Extinction rate of a population with threshold infection and triplet annihilation

Each site of an infinite chain is empty (0) or holds a particle (1). Strings of adjacent sites change as follows:
1 → 0 at rate 1
100 → 110, 001 → 011 and 101 → 111 at rate 1 each
111 → 000 at rate 0.75
Bound the gap α above the empty state: the supremum of the rates at which the mean particle number decays exponentially from every finite start.

Bounds are rounded outwards (lower ones down, upper ones up). The percentage width comes from the printed bounds.

Let [w] count the occurrences of a pattern w, with * for any site, and let a prime denote the expected rate of change. Empty sites can be eliminated, as in [10] = [1] − [11]. Then
[1]′ = [1] − 2[11] − [1*1] − 1.25[111]
[11]′ = 2[1] − 4[11] − 1.5[111] − 1.5[1111]
[1*1]′ = 2[11] − 2[1*1] − 2.75[111] + 2[1**1] − 2[1*11] − 2[11*1] + 0.5[1111] − 0.75[1*111] − 0.75[111*1]
[111]′ = 2[11] + [1*1] − 6.75[111] − 1.5[1111] − 1.5[11111]

Lower bounds. These equations need not close. It is enough to find a combination F, at least a multiple of the particle number, with F′ ≤ −γF in every finite configuration; then α ≥ γ.
- F = [1] has F′ = [1] − 2[11] − [1*1] − 1.25[111]. On the configurations 1, 11, 101, 111, 1001, 1011, 1101, 1111, −F′/F is −1.00, 0, −0.50, 1.08, −1.00, 0, 0, 1.63. In general −F′ + F = 2[11] + [101] + 2.25[111] ≥ 0, which does not show decay.
- F = 2[1] − [11] = [1] + [01] has F′ = −2[1*1] − [111] + 1.5[1111]. On the configurations 1, 11, 101, 111, 1001, 1011, 1101, 1111, −F′/F is 0, 0, 0.50, 0.75, 0, 0.40, 0.40, 0.90. In general −F′ = 2[101] + 1.5[111] + 1.5[0111] ≥ 0, which does not show decay.
- F = 50[1] − 29[11] − 19[1*1] + 14[111] = 16[1] + 15[01] + 19[001] + 5[011] has F′ = −8[1] + 6[11] + 2[1*1] − 61.25[111] − 38[1**1] + 38[1*11] + 38[11*1] + 13[1111] + 14.25[1*111] + 14.25[111*1] − 21[11111]. On the configurations 1, 11, 101, 111, 1001, 1011, 1101, 1111, −F′/F is 0.16, 0.14, 0.17, 0.82, 0.54, 0.16, 0.16, 0.79. In general −F′ − 0.14F = 0.03[1] + 0.97[010] + 0.66[101] + 0.48[111] + 30[0111] + 38[1001] + 14.25[00111] + 7.5[01111] + 14.25[11100] ≥ 0, so α ≥ 0.14.

Upper bounds. Ending the process once its particles span more than 3 sites only speeds the decay. The shapes 1, 11, 101, 111 then have the generator G = [[−3,2,0,0], [2,−4,0,2], [2,0,−5,1], [0,2,1,−5.75]]. The vector f = (45, 46, 28, 25) has −Gf = (43, 44, 25, 23.75) ≤ 0.957f, so α ≤ 0.957. Widths 2, 4, 6, 9, 12 with f optimized give 1.44, 0.686, 0.489, 0.406, 0.3828 (the last in 4 s).

An F with F′ ≥ −γF likewise gives α ≤ γ. Linear programs over the patterns up to each length, verified in integers, give:
length | α ≥ | α ≤ | seconds
1 | fails (≈ −1.0) | 3.25 | 0.2
2 | none | 1.20 | 0.2
3 | 0.149 | 0.900 | 0.2
4 | 0.340 | 0.590 | 0.2
5 | 0.361 | 0.485 | 0.3
6 | 0.369 | 0.437 | 0.7
8 | 0.3731 | 0.398 | 11

So 0.3731 ≤ α ≤ 0.3828, a width of 2.5% of the upper bound. Of the lengths tried, 3 is the first to prove exponential extinction.